Exactly solvable pieces for the spin-1/2 Heisenberg model on the bilayer checkerboard lattice, J = (1, 1, 1)

Spins 1/2 sit on the infinite bilayer checkerboard lattice. Its 2D cell has four sites (A1 to A4), and A2(−1,0) is A2 shifted by (−1,0) cells. Each cell's 14 bonds form three symmetry classes:
class 1, J₁ = 1: A1–A2, A1–A2(−1,0), A1–A2(0,1), A1–A2(−1,1), A3–A4, A3–A4(1,0), A3–A4(0,−1), A3–A4(1,−1) (in a layer, making separate nets)
class 2, J₂ = 1: A1–A1(0,1), A2–A2(1,0), A3–A3(1,0), A4–A4(0,1) (in a layer, making chains)
class 3, J₃ = 1: A1–A4, A2–A3 (rungs, making dimers)
H = Σ J Sᵢ·Sⱼ counts each bond once, with ħ = 1. Bound the ground-state energy per site, e.

Decimal bounds are rounded outwards (lower ones down, upper ones up). Gaps and percentages come from the printed numbers.

Let cₖ be the mean of ⟨S·S⟩ over class k. The classes have 2, 1 and 1/2 bonds per site, so e = 2c₁ + c₂ + (1/2)c₃. An operator inequality on a small piece, averaged over its symmetry copies, constrains c₁, c₂ and c₃ in any state. Minimizing e under such constraints gives a lower bound. A piece's sites are numbered as listed, and a sum of spins shares its letter with its quantum number.

Single bonds allow −3/4 ≤ c₁, c₂, c₃ ≤ 1/4, so e ≥ −21/8, with the optimum c = (−3/4, −3/4, −3/4).

Stars.
(a) On the seven-arm star {A1, A2, A4, A1(0,1), A1(0,−1), A2(−1,0), A2(0,1), A2(−1,1)}, K = S₂+…+S₈ and T = S₁+K give S₁·K = (1/2)T(T+1) − (1/2)K(K+1) − 3/8, with minimum −9/4 at (K, T) = (7/2, 3) (next −7/4 at (5/2, 2), then −5/4 at (3/2, 1)). Its bonds 1–2, 1–6, 1–7, 1–8 (class 1), 1–4, 1–5 (class 2) and 1–3 (class 3) give 4c₁ + 2c₂ + c₃ ≥ −9/4, which the last optimum's −21/4 violates.
By (a), e = (1/2)(4c₁ + 2c₂ + c₃) ≥ −9/8, now at c = (−3/8, −1/4, −1/4).

Simplices.
(b) On the triangle {A1, A2, A1(0,−1)}, T = S₁+S₂+S₃ gives S₁·S₂ + S₁·S₃ + S₂·S₃ = (1/2)T(T+1) − 9/8, with minimum −3/4 at T = 1/2 (next 3/4 at 3/2). Its bonds 1–2, 2–3 (class 1) and 1–3 (class 2) give 2c₁ + c₂ ≥ −3/4, which the last optimum's −1 violates.
They gain nothing, as c = (−1/4, −1/4, −3/4) has the same energy and satisfies the earlier ones and the one inequality kept for these pieces.

Complete multipartite pieces.
(c) On the square {A1, A2, A1(0,−1), A2(−1,0)} (opposite corners first), K = S₁+S₂, L = S₃+S₄ and T = K+L give K·L = (1/2)T(T+1) − (1/2)L(L+1) − (1/2)K(K+1), with minimum −2 at (K, L, T) = (1, 1, 0) (next −1 at (1, 1, 1)). Its bonds 1–4, 2–3 (class 1) and 1–3, 2–4 (class 2) give 2c₁ + 2c₂ ≥ −2, which the last optimum's −1 satisfies.
They gain nothing, as c = (−1/4, −1/4, −3/4) still satisfies all 4 inequalities kept for these pieces. The others aren't listed here.

Pieces with weighted inner bonds.
(d) On the 5-site piece {A1, A4, A2, A1(0,−1), A2(−1,0)}, K = S₃+S₄+S₅, L = S₂+K and T = S₁+L give 3S₁·L + S₃·S₄ + S₃·S₅ + S₄·S₅ = (3/2)T(T+1) − (3/2)L(L+1) + (1/2)K(K+1) − 9/4, with minimum −15/4 at (K, L, T) = (1/2, 1, 1/2) and (3/2, 2, 3/2) (next −9/4 at (3/2, 1, 1/2)). Its bonds 1–3, 1–5, 3–4, 4–5 (class 1), 1–4, 3–5 (class 2) and 1–2 (class 3), counted with their weights, give 8c₁ + 4c₂ + 3c₃ ≥ −15/4, which the last optimum's −21/4 violates.
(e) On the 8-site piece {A1, A4, A2, A1(0,−1), A2(−1,0), A1(0,1), A2(0,1), A2(−1,1)}, K = S₃+S₄+S₅, L = S₆+S₇+S₈, M = S₂+K+L and T = S₁+M give 3S₁·M + S₆·S₇ + S₆·S₈ + S₇·S₈ + S₃·S₄ + S₃·S₅ + S₄·S₅ = (3/2)T(T+1) − (3/2)M(M+1) + (1/2)L(L+1) + (1/2)K(K+1) − 27/8, with minimum −21/4 at (K, L, M, T) = (1/2, 1/2, 3/2, 1), (1/2, 3/2, 5/2, 2) and (3/2, 3/2, 7/2, 3) (next −15/4), up to swapping like groups of sites. Its eight class-1, four class-2 and one class-3 bonds, counted with their weights, give 16c₁ + 8c₂ + 3c₃ ≥ −21/4, which the last optimum's −33/4 violates.
By (d) and (e), e = (1/12)(8c₁ + 4c₂ + 3c₃) + (1/12)(16c₁ + 8c₂ + 3c₃) ≥ −5/16 − 7/16 = −3/4, now at c = (−3/16, 0, −3/4).

Trial states give upper bounds.
Put A2 and A4 down and A1 and A3 up in every cell. Then 8 of 8, 0 of 4 and 2 of 2 bonds are antiparallel, so c = (−1/4, 1/4, −1/4) and e ≤ −3/8 = −0.375.
On each antiparallel bond, with i up and j down, now apply exp(−2iθ SˣᵢSʸⱼ), and write s = sin θ, u = cos θ. These gates commute, and a partner of spin S shortens a site's mean spin by u^(2S). Summing 2S over a site's partners gives m = 5. With g = uᵐ⁻¹, a gated bond's ⟨S·S⟩ is multiplied by gᵢgⱼ + s(gᵢ + gⱼ), and any other's by u^(2S) for each partner that its ends don't share:
  c₁ = −(1/4)u⁸ − (1/2)su⁴
  c₂ = (1/4)u⁶
  c₃ = −(1/4)u⁸ − (1/2)su⁴
At s = 0.27, c ≈ (−0.30073, 0.19921, −0.30073) and e ≤ −0.5526.
Or isolate the square {A1, A3, A2, A4}, repeated in every cell. Rotation-averaged ground states make all other bonds vanish. On {A1, A3, A2, A4}, the levels are those of (c). So e ≤ (−2)/4 = −1/2 = −0.5.

Each row keeps the pieces above it, except in the last column. Gaps run from the exact fractions above to the −0.5526 of the gated state, relative to its magnitude.
pieces added | inequalities kept for these pieces (the strongest for each left side) | e ≥ | gap | e ≥ from these and single bonds
single bonds | 6 | −2.6250 | 375% | −2.6250
stars | 16 | −1.1250 | 104% | −1.1250
simplices | 1 | −1.1250 | 104% | −1.1250
complete multipartite pieces | 4 | −1.1250 | 104% | −1.7500
pieces with weighted inner bonds | 57 | −0.7500 | 36% | −0.7500
The last column also rests on:
  2c₁ + 2c₃ ≥ −2, from equal weights on the square {A1, A3, A2, A4} (opposite corners first)
  4c₁ ≥ −2, from equal weights on the square {A1, A1(1,0), A2, A2(0,1)} (opposite corners first)
  for simplices, e = (1/2)c₃ + (2c₁ + c₂) ≥ −3/8 − 3/4 = −9/8
  for complete multipartite pieces, e = (1/2)(2c₁ + 2c₂) + (1/4)(2c₁ + 2c₃) + (1/8)(4c₁) ≥ −1 − 1/2 − 1/4 = −7/4
Of the inequalities kept in all rows together, 71 aren't printed above, as no bound in the table needs them.

So −0.7500 ≤ e ≤ −0.5526. The gated state leaves slack 1.2388 in (d) and 1.1298 in (e). Multiplied by 1/12 and 1/12, that is 52% and 48% of the gap of 0.1974. With e ≤ −0.5526, single bonds and the lettered inequalities force c₁ ≥ −0.500.

Varying J₂ alone also uses:
  2c₂ + c₃ ≥ −5/4, from equal weights on the three-arm star {A1, A4, A1(0,1), A1(0,−1)}
  8c₁ + 2c₂ + 2c₃ ≥ −3, from weights 2 (1–2, 1–3, 1–4, 1–5, 1–6) and 1 (3–4, 5–6) on the 6-site piece {A1, A4, A2, A2(−1,0), A2(0,1), A2(−1,1)}
  16c₁ + 8c₂ ≥ −9/2, from weights 3 (1–2, 1–3, 1–4, 1–5, 1–6, 1–7) and 1 (2–3, 2–4, 3–4, 5–6, 5–7, 6–7) on the 7-site piece {A1, A2, A1(0,−1), A2(−1,0), A1(0,1), A2(0,1), A2(−1,1)}
The bound is then a broken line:
J₂ | optimal c | e ≥
0 to 1/2 | (−1/4, 1/4, −3/4) | −7/8 + (1/4)J₂
1/2 to 1 | (−3/16, 0, −3/4) | −3/4
1 to 5/4 | (−1/16, −1/4, −3/4) | −1/2 − (1/4)J₂
5/4 to 2 | (−1/32, −1/2, −1/4) | −3/16 − (1/2)J₂